A particle in a polyomino of 20 squares

· A · · · ·
· B C D · ·
E F G H · ·
I J K L M ·
N O · · P Q
R S T · · ·

A to T are unit squares. Bound the lowest eigenvalue λ of the continuum −∇² in the lettered region, with ψ = 0 on its walls. Is the five-point finite-difference eigenvalue a bound here?

Bounds are rounded outwards (lower ones down, upper ones up). Gaps and percentages come from the printed bounds.

Enlarging the region lowers λ, so the enclosing 6×6 box gives λ ≥ π²(1/36 + 1/36) ≥ 0.5483. Rounding it into a disc of the same area 20 also lowers it (Faber–Krahn), so λ ≥ 2.4048²π/20 ≥ 0.9084. Along a wall-to-wall chord of length ℓ, the kinetic energy is at least π²/ℓ² per unit probability. Summed over the axis-parallel chords through a point, 1/ℓ² is 1/36 + 1/25 = 61/900 in J; 1/36 + 1/16 = 13/144 in F; 1/25 + 1/16 = 41/400 in I; 1/16 + 1/16 = 1/8 in E; 1/36 + 1/9 = 5/36 in B and S; 1/25 + 1/9 = 34/225 in K and L; and no less in A, C, D, G, H, M, N, O, P, Q, R and T. So λ ≥ 61π²/900 ≥ 0.6689.

The inscribed 3×3 rectangle BCDFGHJKL gives λ ≤ 2π²/9 ≤ 2.194. A better trial state mixes the normalized ground states of three rectangles, each extended by zero: u₁ on BCDFGHJKL (3×3, level 2.194), u₂ on EFGHIJKL (4×2, level 3.085) and u₃ on EFIJNORS (2×4, level 3.085). Where they overlap, (∫uᵢuⱼ, ∫∇uᵢ·∇uⱼ) is (0.722, 1.24) for u₁u₂; (0.0823, −0.309) for u₁u₃; (0.360, 0.445) for u₂u₃. These are rounded to the safe side, and ψ = 10u₁ + 2u₂ + 5u₃ has ∫ψ² ≥ 173.31 and ∫|∇ψ|² ≤ 336.465, so λ ≤ 1.942.

Hersch's method gives each shared edge its own number p, and adds p∫ψ² over that edge to the energy on one side and −p∫ψ² on the other, which changes nothing in total. Each square then separates into intervals with these Robin coefficients at their ends (∞ at walls), and λ is at least the lowest square's level. The table gives each interval's two coefficients and its ground state, with rounded constants and coordinates measured within the square, and adds up the exact levels, each rounded down.

square | x ends: ground state | y ends: ground state | level ≥
A | (∞, ∞): sin(πx) | (−2.88, ∞): sinh(2.86(1−y)) | 9.869 − 8.187 = 1.682
B | (∞, −0.04): sin(1.54x) | (−1.05, 2.88): sinh(0.869(1−y) + 0.31) | 2.386 − 0.756 = 1.630
C | (0.04, 0.76): cos(0.806x − 0.050) | (−0.65, ∞): sin(0.990(1−y)) | 0.649 + 0.979 = 1.628
D | (−0.76, ∞): sin(0.828(1−x)) | (−0.66, ∞): sin(0.976(1−y)) | 0.686 + 0.953 = 1.639
E | (∞, −1.22): sinh(0.831x) | (−0.07, ∞): sin(1.52(1−y)) | −0.690 + 2.325 = 1.635
F | (1.22, −0.1): cos(0.847x − 0.96) | (0.12, 1.05): cos(0.957y − 0.12) | 0.716 + 0.915 = 1.631
G | (0.1, 0.74): cos(0.840x − 0.12) | (0.37, 0.65): cos(0.962y − 0.37) | 0.706 + 0.924 = 1.630
H | (−0.74, ∞): sin(0.861(1−x)) | (0.34, 0.66): cos(0.950y − 0.34) | 0.740 + 0.903 = 1.643
I | (∞, −0.6): sin(1.05x) | (0.53, 0.07): cos(0.726y − 0.63) | 1.108 + 0.527 = 1.635
J | (0.6, 0.43): cos(0.971x − 0.55) | (1.22, −0.12): cos(0.830y − 0.97) | 0.942 + 0.688 = 1.630
K | (−0.43, 0.71): sinh(0.152(1−x) + 0.22) | (∞, −0.37): sin(1.29y) | −0.024 + 1.668 = 1.644
L | (−0.71, 2.01): sinh(0.298(1−x) + 0.15) | (∞, −0.34): sin(1.32y) | −0.089 + 1.738 = 1.649
M | (−2.01, ∞): sinh(1.93(1−x)) | (2.14, ∞): sin(2.32(1−y)) | −3.712 + 5.366 = 1.654
N | (∞, −0.41): sin(1.26x) | (1.28, −0.53): sin(0.239y + 0.18) | 1.575 + 0.057 = 1.632
O | (0.41, ∞): sin(1.80(1−x)) | (0.9, −1.22): cosh(1.25y + 0.90) | 3.223 − 1.571 = 1.652
P | (∞, 2.88): sin(2.44x) | (∞, −2.14): sinh(2.07y) | 5.948 − 4.299 = 1.649
Q | (−2.88, ∞): sinh(2.86(1−x)) | (∞, ∞): sin(πy) | −8.187 + 9.869 = 1.682
R | (∞, 0.03): sin(1.59x) | (∞, −1.28): sinh(0.943y) | 2.527 − 0.889 = 1.638
S | (−0.03, 2.88): sin(1.16(1−x) + 0.38) | (∞, −0.9): sin(0.542y) | 1.349 + 0.294 = 1.643
T | (−2.88, ∞): sinh(2.86(1−x)) | (∞, ∞): sin(πy) | −8.187 + 9.869 = 1.682

Hence λ ≥ 1.628, set by C. Subdividing tightens this. Each row below uses the optimal p on its grid for the lower bound, and Rayleigh–Ritz with piecewise biquadratic functions for the upper one. Graded parts grow as 1:3:5:… from both ends.

parts per side | numbers p | functions | lower | upper | gap/upper | time
1 | 26 | 53 | 1.634 | 1.777 | 8.0% | 10 ms
2 equal | 132 | 265 | 1.692 | 1.762 | 4.0% | 30 ms
4 equal | 584 | 1169 | 1.724 | 1.757 | 1.9% | 60 ms
8 equal | 2448 | 4897 | 1.740 | 1.755 | 0.85% | 0.2 s
8 graded | 2448 | 4897 | 1.7458 | 1.7534 | 0.43% | 0.4 s
16 graded | 10016 | 20033 | 1.7510 | 1.7532 | 0.13% | 1.3 s

The certificate's 1.628 closes 85% of the gap between Faber–Krahn's 0.9084 and the upper bound 1.7532.

On a box, the five-point Laplacian always underestimates λ. On this region it gives, in floating point:

spacing | inner points | eigenvalue | verdict
1/2 | 53 | 1.8054 | too high
1/3 | 139 | 1.7898 | too high
1/4 | 265 | 1.7804 | too high
1/6 | 637 | 1.7704 | too high
1/8 | 1169 | 1.7655 | too high
1/12 | 2713 | 1.7606 | too high
1/16 | 4897 | 1.7584 | too high
1/24 | 11185 | 1.7562 | too high

So it is not a lower bound here.